Raising a lower bound one three-body moment at a time: two C–H σ bonds of tert-butyl chloride with its C4–H14 bond stretched to 2.00 Å

tert-butyl chloride (C₄H₉Cl, SMILES CC(C)(C)Cl, with its heavy atoms numbered from the left), with its C4–H14 bond stretched from 1.09 to 2.00 Å. Bond lengths in Å: C4–H13 1.09. We keep 4 electrons in 4 atom-centred combinations of RHF/6-31G orbitals, and freeze the other 46. They are 1 = sp(C4→H13), 2 = s(H13), 3 = sp(C4→H14), 4 = s(H14).

Let a_p and b_p remove an up and a down electron from orbital p, and E_pq = a_p†a_q + b_p†b_q. Then H = Σ h_pq E_pq + ½ Σ (pq|rs) (E_pq E_rs − δ_qr E_ps) is defined by these rounded integrals, with h_pq = h_qp and (pq|rs) = (qp|rs) = (rs|pq). Any others are set to zero. That can drop small repulsion integrals, apart from their mean field, which we add to h. With that and the rounding, this H is only a model of the active space. Energies are in millihartree.
h11 = −1771, h22 = −1419, h33 = −1632, h44 = −1225, h12 = −431, h13 = −96, h14 = −8, h23 = 8, h24 = −11, h34 = −83
(11|11) = 804, (11|22) = 495, (11|33) = 594, (11|44) = 255, (22|22) = 824, (22|33) = 359, (22|44) = 199, (33|33) = 635, (33|44) = 311, (44|44) = 647
(12|12) = 13, (13|13) = 61, (23|23) = 6, (34|34) = 8
(11|12) = 4, (11|13) = 12, (11|14) = 2, (11|24) = −3, (11|34) = −28, (22|12) = 24, (22|13) = 3, (22|14) = 4, (22|23) = −28, (22|24) = −9, (22|34) = −9, (33|12) = −13, (33|13) = 25, (33|23) = 14, (33|34) = −16, (44|12) = −2, (44|13) = 19, (44|14) = −3, (44|23) = 10, (44|34) = −9
(12|13) = 2, (12|23) = −3, (12|34) = 2, (13|14) = −6, (13|34) = 3

E₀ is the lowest energy of this finite-basis H for N↑ = 2 up and N↓ = 2 down electrons. Write u_p = a_p†a_p and d_p = b_p†b_p for the occupations. ⟨H⟩ is linear in the moments, the expectation values of normal-ordered products, which make up the reduced density matrices (RDMs). As H is real, we can take the state to be real, so that a product and its adjoint have the same moment. We also average every state over exchanging up and down, so that ⟨d1⟩ = ⟨u1⟩ and so on. Minimizing ⟨H⟩ over all values of the moments that meet a chosen set of necessary conditions is a semidefinite program, and gives a lower bound (the variational 2-RDM method, or bootstrap).

The N-representability conditions that we impose are:
- Sum rules: ⟨(N↑ − 2)X⟩ = ⟨(N↓ − 2)X⟩ = 0, where X is 1, a_p†a_q or b_p†b_q.
- Products of occupations have the moments of some probability distribution over determinants. Any other moment has the box bounds ±0.5.
- The square O†O has ⟨O†O⟩ ≥ 0 for every real combination O of the operators in a chosen basis, so that their moment matrix ⟨A†B⟩ is positive semidefinite. It has a block for each way of changing N↑ and N↓, up to exchanging them: a†a (with b†b and 1), a†b, aa, ba, a†a†, a†b†, a and a†. Complete blocks give the P (pair), Q (hole pair) and G (particle–hole) conditions.

This H is small enough to diagonalize, so we do that first. To make a trial state, we take the main kets of the exact lowest state, and optimize and round their amplitudes. This trial state, which we don't normalize, gives an upper bound. In its kets, pq creates the singlet pair a_p†b_q† + a_q†b_p†, and pp creates a_p†b_p†.
ψ = 100|12 34⟩ + 93|11 34⟩ + 70|22 34⟩ + 62|11 44⟩ + 57|12 44⟩ + 49|12 33⟩ + 44|11 33⟩ + 38|22 33⟩ + 36|22 44⟩ − 6|11 24⟩ + 5|13 24⟩ + 3|14 22⟩ − 3|24 33⟩ − 3|33 44⟩
Its energy is U ≈ −4714.832, and its correlation energy, counted from the determinant of its most occupied natural orbitals, is 66. The orbitals hold 1.12, 0.88, 0.96 and 1.04 electrons. By the gap we mean U minus the lower bound, and by a gain or loss a rise or fall of the lower bound.

Let T be a product that moves one or two electrons, and let Π project on a pattern of occupations of some spin orbitals that T leaves alone, its spectators. The Cauchy–Schwarz inequality gives |⟨ΠT⟩| ≤ √(⟨ΠT†T⟩⟨ΠTT†⟩), which is the condition from a 2×2 moment matrix. For T = a1†a2, say, T†T = u2(1 − u1) and TT† = u1(1 − u2). So the right side has the probabilities of the determinants that ΠT acts on and leads to, and our distribution gives both. With one spectator for a T that moves two electrons, or two for a T that moves one, the left sides for all the patterns share a single new three-body moment z: the average of T times the spectators' occupations. Each confines z to an interval, and if the intervals don't meet, the minimizer is ruled out.

We start with these operators in the basis:
Complete blocks: aa, ba, a†a†, a†b†
We also impose all these inequalities whose left sides have only one- and two-body moments: those with no spectator, and with one for a T that moves one electron, leaving out any whose ΠT vanishes on every determinant. The bound is then −4747.9.

At each step we add one three-body moment with its inequalities. A candidate's conflict is the highest lower end of its intervals minus the lowest upper end, which is never positive in a true state. We work it out for every new moment whose patterns can all occur. Where it is positive, we shortlist the moments with the largest conflicts, the best by a cheap score that uses ψ, and a few at random. We try each candidate by solving again, and keep the best. Those that we show or work through are picked afterwards: the winner, and a random sample of the others. Choices are made before rounding, and ties or very near ties are broken arbitrarily. Gains, losses and computed bounds follow from the rounded gaps, so a very small gain or loss shows as zero. Moments, matrix entries, weights and other diagnostics are each rounded from unrounded values, so they can disagree in the last digits, or show as zero when small. Numbers are computed in floating point unless they are called proved. Proved bounds are rounded outwards, and the windows between them come from the printed numbers, as do percentages. By the minimizer we mean the optimal moments, taken near their analytic centre if they aren't unique.

Step 1. The gap is 33.1. We try 21 candidates, and show 8.
The off-diagonal moments that lower the minimizer's energy most, relative to ψ, are ⟨a3†a4⟩ = 0.443 (0.419 in ψ; coefficient −332 in ⟨H⟩, counting every term with this moment), ⟨d1a3†a4⟩ = 0.253 (0.237 in ψ; coefficient −112 in ⟨H⟩), ⟨u1a3†a4⟩ = 0.254 (0.237 in ψ; coefficient −88 in ⟨H⟩) and ⟨d3a3†a4⟩ = 0.210 (0.192 in ψ; coefficient −64 in ⟨H⟩).
The minimizer's likeliest determinants, leaving out mirror images, have these probabilities (and in ψ): u1u4d2d3 0.16 (0.11), u1u3d2d4 0.16 (0.12), u1u4d1d4 0.15 (0.045), u2u3d2d3 0.12 (0.017), u1u3d1d4 0.051 (0.10), u2u3d2d4 0.0034 (0.058), u1u3d1d3 0.0018 (0.023).
(a) Take T = a1†a3†a4a2 and z = ⟨d3T⟩. The minimizer has ⟨T⟩ = 0.167 (0.197 in ψ; coefficient 8 in ⟨H⟩).
For d3 = 1, |z| ≤ √(0.159 × 0.0018) = 0.017.
For d3 = 0, |⟨T⟩ − z| ≤ √(0.00170 × 0.21) = 0.019, so 0.148 ≤ z ≤ 0.186.
The conflict is 0.131, and adding z gains 15.6.
(b) Take T = a1†b3†b4a2 and z = ⟨u3T⟩. The minimizer has ⟨T⟩ = 0.167 (0.192 in ψ; coefficient 8 in ⟨H⟩).
For u3 = 1, |z| ≤ √(0.159 × 0.0018) = 0.017.
For u3 = 0, |⟨T⟩ − z| ≤ √(0.00170 × 0.21) = 0.019, so 0.148 ≤ z ≤ 0.186.
The conflict is 0.131, and adding z gains 18.1.
Other candidates:
T | spectators | conflict | gain
a1†a2 | u3, d2 | 0.034 | 12.6
a1†a2 | u3, d3 | 0.044 | 12.9
a1†a2 | u3, d4 | 0.045 | 12.8
a1†a2 | d1, d3 | 0.034 | 13.9
a1†a2 | d2, d3 | 0.034 | 14.0
a1†b3†b4a2 | u4 | 0.13 | 18.1
We keep T = a1†b3†b4a2 with spectator u3.

Step 2. The gap is 15.00. We try 13 candidates, and show 8.
(a) Take T = a3†a4 and z = ⟨d1d4T⟩. The minimizer has ⟨T⟩ = 0.427 (0.419 in ψ; coefficient −332 in ⟨H⟩), ⟨d1T⟩ = 0.248 (0.237 in ψ; coefficient −112 in ⟨H⟩) and ⟨d4T⟩ = 0.220 (0.228 in ψ; coefficient −36 in ⟨H⟩).
For d1 = 1 and d4 = 1, |z| ≤ √(0.0851 × 0.212) = 0.134.
For d1 = 1 and d4 = 0, |⟨d1T⟩ − z| ≤ √(0.238 × 0.0286) = 0.083, so 0.165 ≤ z ≤ 0.331.
For d1 = 0 and d4 = 1, |⟨d4T⟩ − z| ≤ √(0.0427 × 0.167) = 0.084, so 0.136 ≤ z ≤ 0.304.
For d1 = 0 and d4 = 0, |⟨T⟩ − ⟨d1T⟩ − ⟨d4T⟩ + z| ≤ √(0.142 × 0.0837) = 0.109, so −0.068 ≤ z ≤ 0.150.
The conflict is 0.031, and adding z gains 3.50.
(b) Take T = a1†b2†b1a3 and z = ⟨u4T⟩. The minimizer has ⟨T⟩ = 0.0024 (0.0033 in ψ; coefficient 8 in ⟨H⟩).
For u4 = 1, |z| ≤ √(0 × 0.14) = 0.0000.
For u4 = 0, |⟨T⟩ − z| ≤ √(0.14 × 0) = 0.0000, so 0.0024 ≤ z ≤ 0.0024.
The conflict is 0.0024, and adding z gains 0.00.
Other candidates:
T | spectators | conflict | gain
a1†a2 | u3, d4 | 0.010 | 0.21
a1†a2 | u4, d3 | 0.010 | 0.21
a1†a2 | u4, d4 | 0.010 | 0.21
a3†a4 | u1, d3 | 0.049 | 2.48
a3†a4 | u2, d4 | 0.049 | 2.59
a3†a4 | d2, d3 | 0.031 | 3.26
We keep T = a3†a4 with spectators d1 and d4.

Step 3. The gap is 11.50. We try 16 candidates, and show 9.
Off the diagonal, the energy is lowered most by ⟨u1a3†a4⟩ = 0.263 (0.237 in ψ; coefficient −88 in ⟨H⟩), ⟨a1†b3†b1a3⟩ = −0.028 (−0.011 in ψ; coefficient 122 in ⟨H⟩), ⟨a3†a4⟩ = 0.4224 (0.4194 in ψ; coefficient −332 in ⟨H⟩) and ⟨a3†b4†b3a4⟩ = 0.354 (0.382 in ψ; coefficient 16 in ⟨H⟩).
(a) Take T = a1†a2 and z = ⟨u3d1T⟩. The minimizer has ⟨T⟩ = 0.4818 (0.486 in ψ; coefficient −1724 in ⟨H⟩), ⟨d1T⟩ = 0.2798 (0.28006 in ψ; coefficient 16 in ⟨H⟩) and ⟨u3T⟩ = 0.2372 (0.233 in ψ; coefficient −52 in ⟨H⟩).
For u3 = 1 and d1 = 1, |z| ≤ √(0.1528 × 0.09448) = 0.1202.
For u3 = 1 and d1 = 0, |⟨u3T⟩ − z| ≤ √(0.08227 × 0.1503) = 0.1112, so 0.1260 ≤ z ≤ 0.3484.
For u3 = 0 and d1 = 1, |⟨d1T⟩ − z| ≤ √(0.1494 × 0.1647) = 0.1569, so 0.1229 ≤ z ≤ 0.4367.
For u3 = 0 and d1 = 0, |⟨T⟩ − ⟨d1T⟩ − ⟨u3T⟩ + z| ≤ √(0.05345 × 0.1518) = 0.0901, so −0.0549 ≤ z ≤ 0.1253.
The conflict is 0.0058, and adding z gains 0.68.
(b) Take T = a1†a3 and z = ⟨u4d2T⟩. The minimizer has ⟨T⟩ = 0.01300 (0.0120 in ψ; coefficient −384 in ⟨H⟩), ⟨u4T⟩ = 0.00053 (0.0030 in ψ; coefficient 76 in ⟨H⟩) and ⟨d2T⟩ = 0.00556 (0.00546 in ψ; coefficient 12 in ⟨H⟩).
For u4 = 1 and d2 = 1, |z| ≤ √(0.0000819 × 0.1524) = 0.00353.
For u4 = 1 and d2 = 0, |⟨u4T⟩ − z| ≤ √(0.000000000033 × 0.16) = 0.00000, so 0.00053 ≤ z ≤ 0.00053.
For u4 = 0 and d2 = 1, |⟨d2T⟩ − z| ≤ √(0.0822 × 0.0001459) = 0.00346, so 0.00210 ≤ z ≤ 0.00902.
For u4 = 0 and d2 = 0, |⟨T⟩ − ⟨u4T⟩ − ⟨d2T⟩ + z| ≤ √(0.1529 × 0.0005613) = 0.00926, so −0.01617 ≤ z ≤ 0.00235.
The conflict is 0.00157, and adding z gains 0.00.
Other candidates:
T | spectators | conflict | gain
a1†a2 | u3, d2 | 0.0059 | 0.74
a1†a2 | u4, d1 | 0.0059 | 0.68
a3†a4 | u1, d4 | 0.023 | 0.93
a3†a4 | u2, d4 | 0.023 | 0.93
a3†a4 | d3, d4 | 0.00024 | 0.01
a1†b3†b1a3 | u4 | 0.028 | 0.71
a1†b4†b1a4 | u3 | 0.027 | 0.29
We keep T = a3†a4 with spectators u1 and d4.

Step 4. The gap is 10.57. We try 17 candidates, and show 6.
The minimizer's likeliest determinants, leaving out mirror images, have these probabilities (and in ψ): u1u3d2d4 0.13 (0.12), u1u4d2d3 0.13 (0.11), u1u4d1d4 0.093 (0.045), u1u3d1d4 0.073 (0.10), u2u3d2d3 0.044 (0.017), u2u3d2d4 0.038 (0.058), u1u3d1d3 0.022 (0.023).
(a) Take T = a1†a2 and z = ⟨u3d2T⟩. The minimizer has ⟨T⟩ = 0.4822 (0.486 in ψ; coefficient −1724 in ⟨H⟩), ⟨u3T⟩ = 0.2388 (0.233 in ψ; coefficient −52 in ⟨H⟩) and ⟨d2T⟩ = 0.2030 (0.207 in ψ; coefficient 96 in ⟨H⟩).
For u3 = 1 and d2 = 1, |z| ≤ √(0.08187 × 0.1514) = 0.1113.
For u3 = 1 and d2 = 0, |⟨u3T⟩ − z| ≤ √(0.1515 × 0.09420) = 0.1195, so 0.1193 ≤ z ≤ 0.3583.
For u3 = 0 and d2 = 1, |⟨d2T⟩ − z| ≤ √(0.05479 × 0.1504) = 0.0908, so 0.1122 ≤ z ≤ 0.2938.
For u3 = 0 and d2 = 0, |⟨T⟩ − ⟨u3T⟩ − ⟨d2T⟩ + z| ≤ √(0.1499 × 0.1652) = 0.1574, so −0.1978 ≤ z ≤ 0.1170.
The conflict is 0.0080, and adding z gains 0.74.
(b) Take T = a1†b3†b1a3 and z = ⟨u4T⟩. The minimizer has ⟨T⟩ = −0.027 (−0.011 in ψ; coefficient 122 in ⟨H⟩).
For u4 = 1, |z| ≤ √(0 × 0.13) = 0.000.
For u4 = 0, |⟨T⟩ − z| ≤ √(0.13 × 0) = 0.000, so −0.027 ≤ z ≤ −0.027.
The conflict is 0.027, and adding z gains 0.68.
Other candidates:
T | spectators | conflict | gain
a1†a2 | u4, d2 | 0.0080 | 0.74
a1†a2 | d2, d3 | 0.0046 | 1.58
a1†a2 | d2, d4 | 0.0049 | 1.57
a1†b1†b4a3 | u2 | 0.0026 | 0.01
We keep T = a1†a2 with spectators d2 and d3.

Step 5. The gap is 8.99. We try 14 candidates, and show 8.
Off the diagonal, the energy is lowered most by ⟨a1†b3†b1a3⟩ = −0.037 (−0.011 in ψ; coefficient 122 in ⟨H⟩), ⟨a1†b1†b3a3⟩ = −0.010 (−0.002 in ψ; coefficient 122 in ⟨H⟩), ⟨a3†a4⟩ = 0.4212 (0.4194 in ψ; coefficient −332 in ⟨H⟩) and ⟨a1†a3⟩ = 0.0132 (0.0120 in ψ; coefficient −384 in ⟨H⟩).
(a) Take T = a1†b3†b1a3 and z = ⟨u2T⟩. The minimizer has ⟨T⟩ = −0.037 (−0.011 in ψ; coefficient 122 in ⟨H⟩).
For u2 = 1, |z| ≤ √(0.13 × 0.000074) = 0.003.
For u2 = 0, |⟨T⟩ − z| ≤ √(0.000074 × 0.13) = 0.003, so −0.040 ≤ z ≤ −0.034.
The conflict is 0.031, and adding z gains 1.13.
(b) Take T = a2†b3†b2a3 and z = ⟨u4T⟩. The minimizer has ⟨T⟩ = 0.038 (0.012 in ψ; coefficient 12 in ⟨H⟩).
For u4 = 1, |z| ≤ √(0.000074 × 0.13) = 0.003.
For u4 = 0, |⟨T⟩ − z| ≤ √(0.13 × 0.000074) = 0.003, so 0.035 ≤ z ≤ 0.041.
The conflict is 0.032, and adding z gains 0.93.
Other candidates:
T | spectators | conflict | gain
a1†a2 | u3, d2 | 0.0043 | 0.07
a2†a3 | u1, d1 | 0.0052 | 0.22
a1†a3†a4a2 | d3 | 0.021 | 0.13
a1†a3†a4a2 | d4 | 0.021 | 0.13
a1†b3†b4a4 | u3 | 0.0029 | 0.01
a1†b4†b1a4 | u3 | 0.028 | 0.24
We keep T = a1†b3†b1a3 with spectator u2.

Step 6. The gap is 7.86. We try 19 candidates, and show 8.
(a) Take T = a2†a3 and z = ⟨u1d1T⟩. The minimizer has ⟨T⟩ = −0.0133 (−0.008 in ψ; coefficient 32 in ⟨H⟩), ⟨u1T⟩ = −0.0138 (−0.010 in ψ; coefficient −8 in ⟨H⟩) and ⟨d1T⟩ = −0.0132 (−0.007 in ψ; coefficient 0 in ⟨H⟩).
For u1 = 1 and d1 = 1, |z| ≤ √(0.10 × 0.0000017) = 0.0004.
For u1 = 1 and d1 = 0, |⟨u1T⟩ − z| ≤ √(0.144 × 0.000867) = 0.0112, so −0.0250 ≤ z ≤ −0.0026.
For u1 = 0 and d1 = 1, |⟨d1T⟩ − z| ≤ √(0.000867 × 0.148) = 0.0113, so −0.0245 ≤ z ≤ −0.0019.
For u1 = 0 and d1 = 0, |⟨T⟩ − ⟨u1T⟩ − ⟨d1T⟩ + z| ≤ √(0 × 0.058) = 0.0000, so −0.0137 ≤ z ≤ −0.0137.
The conflict is 0.0133, and adding z gains 0.44.
(b) Take T = a1†b2†b4a3 and z = ⟨u4T⟩. The minimizer has ⟨T⟩ = 0.0192 (0.003 in ψ; coefficient 0 in ⟨H⟩).
For u4 = 1, |z| ≤ √(0 × 0.14) = 0.0000.
For u4 = 0, |⟨T⟩ − z| ≤ √(0.14 × 0) = 0.0000, so 0.0192 ≤ z ≤ 0.0192.
The conflict is 0.0192, and adding z gains 0.34.
Other candidates:
T | spectators | conflict | gain
a1†a2 | u3, d1 | 0.0040 | 0.11
a1†a2 | u4, d1 | 0.0040 | 0.11
a1†a2 | u4, d2 | 0.0040 | 0.09
a2†a3 | u4, d1 | 0.013 | 0.44
a1†a3†a4a2 | d4 | 0.024 | 0.23
a1†b2†b4a3 | d3 | 0.019 | 0.23
We keep T = a2†a3 with spectators u1 and d1.

Step 7. The gap is 7.42. We try 19 candidates, and show 6.
Off the diagonal, the energy is lowered most by ⟨a1†a3⟩ = 0.016 (0.012 in ψ; coefficient −384 in ⟨H⟩), ⟨a1†b1†b3a3⟩ = −0.011 (−0.002 in ψ; coefficient 122 in ⟨H⟩), ⟨a1†b3†b1a3⟩ = −0.020 (−0.011 in ψ; coefficient 122 in ⟨H⟩) and ⟨a1†a4⟩ = 0.017 (0.004 in ψ; coefficient −32 in ⟨H⟩).
The minimizer's likeliest determinants, leaving out mirror images, have these probabilities (and in ψ): u1u4d2d3 0.14 (0.11), u1u3d2d4 0.14 (0.12), u1u4d1d4 0.10 (0.045), u1u3d1d4 0.066 (0.10), u2u3d2d3 0.058 (0.017), u1u3d1d3 0.039 (0.023), u2u4d2d4 0.031 (0.015).
(a) Take T = a1†a3 and z = ⟨u4d4T⟩. The minimizer has ⟨T⟩ = 0.0160 (0.012 in ψ; coefficient −384 in ⟨H⟩), ⟨u4T⟩ = 0.0006 (0.0030 in ψ; coefficient 76 in ⟨H⟩) and ⟨d4T⟩ = 0.0104 (0.0090 in ψ; coefficient 76 in ⟨H⟩).
For u4 = 1 and d4 = 1, |z| ≤ √(0 × 0.10) = 0.0000.
For u4 = 1 and d4 = 0, |⟨u4T⟩ − z| ≤ √(0.000862 × 0.209) = 0.0134, so −0.0128 ≤ z ≤ 0.0140.
For u4 = 0 and d4 = 1, |⟨d4T⟩ − z| ≤ √(0.171 × 0.001142) = 0.0140, so −0.0036 ≤ z ≤ 0.0244.
For u4 = 0 and d4 = 0, |⟨T⟩ − ⟨u4T⟩ − ⟨d4T⟩ + z| ≤ √(0.061 × 0) = 0.0000, so −0.0050 ≤ z ≤ −0.0050.
The conflict is 0.0050, and adding z gains 0.02.
(b) Take T = a1†b2†b4a3 and z = ⟨u2T⟩. The minimizer has ⟨T⟩ = 0.023 (0.003 in ψ; coefficient 0 in ⟨H⟩).
For u2 = 1, |z| ≤ √(0.14 × 0) = 0.000.
For u2 = 0, |⟨T⟩ − z| ≤ √(0 × 0.14) = 0.000, so 0.023 ≤ z ≤ 0.023.
The conflict is 0.023, and adding z gains 0.32.
Other candidates:
T | spectators | conflict | gain
a1†a2 | u3, d2 | 0.0036 | 0.08
a1†a3 | u2, d2 | 0.0064 | 0.02
a1†a3†a4a2 | d3 | 0.025 | 0.28
a1†b3†b1a4 | u3 | 0.00079 | 0.00
We keep T = a1†b2†b4a3 with spectator u2.

Step 8. The gap is 7.10. We try 17 candidates, and show 7.
(a) Take T = a1†b2†b3a4 and z = ⟨u3T⟩. The minimizer has ⟨T⟩ = 0.0124 (0.004 in ψ; coefficient 0 in ⟨H⟩).
For u3 = 1, |z| ≤ √(0.000038 × 0.138) = 0.0023.
For u3 = 0, |⟨T⟩ − z| ≤ √(0.14 × 0) = 0.0000, so 0.0124 ≤ z ≤ 0.0124.
The conflict is 0.0101, and adding z gains 0.02.
(b) Take T = a3†b3†b4a4 and z = ⟨u1T⟩. The minimizer has ⟨T⟩ = 0.1171 (0.1137 in ψ; coefficient 16 in ⟨H⟩).
For u1 = 1, |z| ≤ √(0.1011 × 0.04171) = 0.0649.
For u1 = 0, |⟨T⟩ − z| ≤ √(0.03720 × 0.0595) = 0.0470, so 0.0701 ≤ z ≤ 0.1641.
The conflict is 0.0052, and adding z gains 0.31.
Other candidates:
T | spectators | conflict | gain
a1†a2 | u3, d1 | 0.0032 | 0.19
a1†b1†b2a2 | u3 | 0.0030 | 1.16
a1†b1†b4a3 | u4 | 0.0073 | 0.03
a1†b2†b3a4 | d1 | 0.010 | 0.02
a2†b2†b3a3 | u1 | 0.0053 | 0.02
We keep T = a1†b1†b2a2 with spectator u3.

Step 9. The gap is 5.94. We try 19 candidates, and show 9.
Off the diagonal, the energy is lowered most by ⟨a1†a3⟩ = 0.018 (0.012 in ψ; coefficient −384 in ⟨H⟩), ⟨a1†b3†b1a3⟩ = −0.019 (−0.011 in ψ; coefficient 122 in ⟨H⟩), ⟨d4a2†a3⟩ = −0.020 (−0.010 in ψ; coefficient 40 in ⟨H⟩) and ⟨a1†a4⟩ = 0.015 (0.004 in ψ; coefficient −32 in ⟨H⟩).
(a) Take T = a1†a3†a4a2 and z = ⟨d3T⟩. The minimizer has ⟨T⟩ = 0.198 (0.1965 in ψ; coefficient 8 in ⟨H⟩).
For d3 = 1, |z| ≤ √(0.175 × 0.0445) = 0.088.
For d3 = 0, |⟨T⟩ − z| ≤ √(0.0385 × 0.212) = 0.090, so 0.108 ≤ z ≤ 0.288.
The conflict is 0.020, and adding z gains 0.14.
(b) Take T = a2†b3†b4a3 and z = ⟨u1T⟩. The minimizer has ⟨T⟩ = −0.0128 (0.000 in ψ; coefficient 0 in ⟨H⟩).
For u1 = 1, |z| ≤ √(0.21 × 0) = 0.0000.
For u1 = 0, |⟨T⟩ − z| ≤ √(0 × 0.17) = 0.0000, so −0.0128 ≤ z ≤ −0.0128.
The conflict is 0.0128, and adding z gains 0.07.
Other candidates:
T | spectators | conflict | gain
a1†a2 | u3, d2 | 0.0039 | 0.09
a1†a2 | d1, d2 | 0.00045 | 0.06
a2†a3 | u4, d4 | 0.0050 | 0.06
a1†b2†b1a3 | u2 | 0.0072 | 0.04
a1†b2†b1a4 | u2 | 0.010 | 0.06
a1†b2†b1a4 | u3 | 0.010 | 0.06
a1†b3†b2a2 | d1 | 0.0077 | 0.08
We keep T = a1†a3†a4a2 with spectator d3.

Step 10. The gap is 5.80. We try 16 candidates, and show 9.
The minimizer's likeliest determinants, leaving out mirror images, have these probabilities (and in ψ): u1u3d2d4 0.14 (0.12), u1u4d2d3 0.14 (0.11), u1u4d1d4 0.092 (0.045), u1u3d1d4 0.067 (0.10), u2u3d2d3 0.051 (0.017), u1u3d1d3 0.043 (0.023), u2u3d2d4 0.031 (0.058).
Take T = a1†a2 and z = ⟨u3d1T⟩. The minimizer has ⟨T⟩ = 0.4842 (0.4864 in ψ; coefficient −1724 in ⟨H⟩), ⟨d1T⟩ = 0.2795 (0.2801 in ψ; coefficient 16 in ⟨H⟩) and ⟨u3T⟩ = 0.2382 (0.233 in ψ; coefficient −52 in ⟨H⟩).
For u3 = 1 and d1 = 1, |z| ≤ √(0.1412 × 0.1101) = 0.1247.
For u3 = 1 and d1 = 0, |⟨u3T⟩ − z| ≤ √(0.08286 × 0.1456) = 0.1098, so 0.1284 ≤ z ≤ 0.3480.
For u3 = 0 and d1 = 1, |⟨d1T⟩ − z| ≤ √(0.1504 × 0.1591) = 0.1547, so 0.1248 ≤ z ≤ 0.4342.
For u3 = 0 and d1 = 0, |⟨T⟩ − ⟨d1T⟩ − ⟨u3T⟩ + z| ≤ √(0.06256 × 0.1461) = 0.0956, so −0.0621 ≤ z ≤ 0.1291.
The conflict is 0.0037, and adding z gains 0.13.
Other candidates:
T | spectators | conflict | gain
a1†a2 | u3, d2 | 0.0037 | 0.13
a1†a2 | u4, d1 | 0.0037 | 0.13
a1†a2 | d2, d4 | 0.00044 | 0.06
a1†b1†b3a2 | d4 | 0.0063 | 0.02
a1†b3†b2a2 | d4 | 0.0074 | 0.07
a1†b3†b4a3 | u2 | 0.0063 | 0.01
a1†b3†b4a3 | u4 | 0.0063 | 0.01
a2†b3†b4a3 | u4 | 0.013 | 0.06
We keep T = a1†a2 with spectators u3 and d1.

Step 11. The gap is 5.67. We try 15 candidates, and show 10.
Off the diagonal, the energy is lowered most by ⟨a1†a3⟩ = 0.017 (0.012 in ψ; coefficient −384 in ⟨H⟩), ⟨a1†b3†b1a3⟩ = −0.020 (−0.011 in ψ; coefficient 122 in ⟨H⟩), ⟨a1†b1†b3a3⟩ = −0.0049 (−0.0018 in ψ; coefficient 122 in ⟨H⟩) and ⟨d1a3†a4⟩ = 0.2401 (0.2370 in ψ; coefficient −112 in ⟨H⟩).
(a) Take T = a3†a4 and z = ⟨d1d2T⟩. The minimizer has ⟨T⟩ = 0.41813 (0.4194 in ψ; coefficient −332 in ⟨H⟩), ⟨d1T⟩ = 0.24014 (0.2370 in ψ; coefficient −112 in ⟨H⟩) and ⟨d2T⟩ = 0.17927 (0.1825 in ψ; coefficient −36 in ⟨H⟩).
For d1 = 1 and d2 = 1, |z| ≤ √(0.00030 × 0) = 0.00000.
For d1 = 1 and d2 = 0, |⟨d1T⟩ − z| ≤ √(0.3095 × 0.2510) = 0.27872, so −0.03858 ≤ z ≤ 0.51886.
For d1 = 0 and d2 = 1, |⟨d2T⟩ − z| ≤ √(0.2082 × 0.2288) = 0.21826, so −0.03899 ≤ z ≤ 0.39753.
For d1 = 0 and d2 = 0, |⟨T⟩ − ⟨d1T⟩ − ⟨d2T⟩ + z| ≤ √(0 × 0) = 0.00000, so 0.00128 ≤ z ≤ 0.00128.
The conflict is 0.00128, and adding z gains 0.07.
(b) Take T = a1†b2†b1a4 and z = ⟨u3T⟩. The minimizer has ⟨T⟩ = 0.0089 (0.002 in ψ; coefficient 0 in ⟨H⟩).
For u3 = 1, |z| ≤ √(0 × 0.15) = 0.0000.
For u3 = 0, |⟨T⟩ − z| ≤ √(0.15 × 0) = 0.0000, so 0.0089 ≤ z ≤ 0.0089.
The conflict is 0.0089, and adding z gains 0.05.
Other candidates:
T | spectators | conflict | gain
a2†a3 | u4, d3 | 0.0015 | 0.00
a3†a4 | d3, d4 | 0.0013 | 0.07
a1†b2†b1a3 | u2 | 0.0070 | 0.03
a1†b2†b1a3 | u4 | 0.0070 | 0.03
a1†b2†b1a4 | u2 | 0.0089 | 0.05
a1†b3†b4a3 | u4 | 0.0057 | 0.01
a2†b3†b4a3 | u4 | 0.012 | 0.06
a2†b4†b3a3 | u1 | 0.0017 | 0.00
We keep T = a3†a4 with spectators d1 and d2.

Step 12. The gap is 5.60. We try 15 candidates, and show 9.
(a) Take T = a1†b3†b2a2 and z = ⟨d4T⟩. The minimizer has ⟨T⟩ = −0.0070 (−0.003 in ψ; coefficient −12 in ⟨H⟩).
For d4 = 1, |z| ≤ √(0.062 × 0.0000065) = 0.0006.
For d4 = 0, |⟨T⟩ − z| ≤ √(0 × 0.11) = 0.0000, so −0.0070 ≤ z ≤ −0.0070.
The conflict is 0.0064, and adding z gains 0.02.
(b) Take T = a3†b3†b4a4 and z = ⟨u1T⟩. The minimizer has ⟨T⟩ = 0.1151 (0.1137 in ψ; coefficient 16 in ⟨H⟩).
For u1 = 1, |z| ≤ √(0.0983 × 0.04475) = 0.0663.
For u1 = 0, |⟨T⟩ − z| ≤ √(0.03875 × 0.0550) = 0.0462, so 0.0689 ≤ z ≤ 0.1613.
The conflict is 0.0026, and adding z gains 0.14.
Other candidates:
T | spectators | conflict | gain
a1†a2 | d1, d2 | 0.00036 | 0.01
a2†a3 | u4, d3 | 0.0011 | 0.00
a1†b2†b1a3 | u2 | 0.0050 | 0.01
a1†b3†b2a2 | d1 | 0.0064 | 0.02
a2†b3†b4a3 | u1 | 0.0084 | 0.02
a2†b3†b4a3 | u4 | 0.0084 | 0.02
a1†b4†b3a4 | u3 | 0.00078 | 0.00
We keep T = a3†b3†b4a4 with spectator u1.

With 12 three-body moments, the bound is −4720.29 and the gap is 5.46. We stop here to keep the program small. This is what each of the earlier moments is now worth:
T | spectators | gain when added | loss if removed now
a1†b3†b4a2 | u3 | 18.1 | 0.29
a3†a4 | d1, d4 | 3.50 | 0.39
a3†a4 | u1, d4 | 0.93 | 0.21
a1†a2 | d2, d3 | 1.58 | 0.63
a1†b3†b1a3 | u2 | 1.13 | 1.78
a2†a3 | u1, d1 | 0.44 | 0.10
a1†b2†b4a3 | u2 | 0.32 | 0.02
a1†b1†b2a2 | u3 | 1.16 | 0.77
a1†a3†a4a2 | d3 | 0.14 | 0.12
a1†a2 | u3, d1 | 0.13 | 0.17
a3†a4 | d1, d2 | 0.07 | 0.06
Adding all the 228 other such moments whose patterns can all occur would leave a gap of 5.25.
For comparison, complete P, Q and G conditions with our distribution over determinants but none of these inequalities would leave a gap of 1.843. Adding the T1 and T2 conditions as well, ⟨O†O + OO†⟩ ≥ 0 for every cubic O, would leave 0.216.

The sum-of-squares certificate for the conditions that we chose, rounded to rational numbers and verified in exact arithmetic, proves E₀ ≥ −4720.29.

With the trial state, we have proved −4720.29 ≤ E₀ ≤ −4714.83, a window of 5.46, or 8.3% of ψ's correlation energy. Our earlier diagonalization gave E₀ ≈ −4715.05, so the lower bound is off by 5.24 and the upper by 0.22.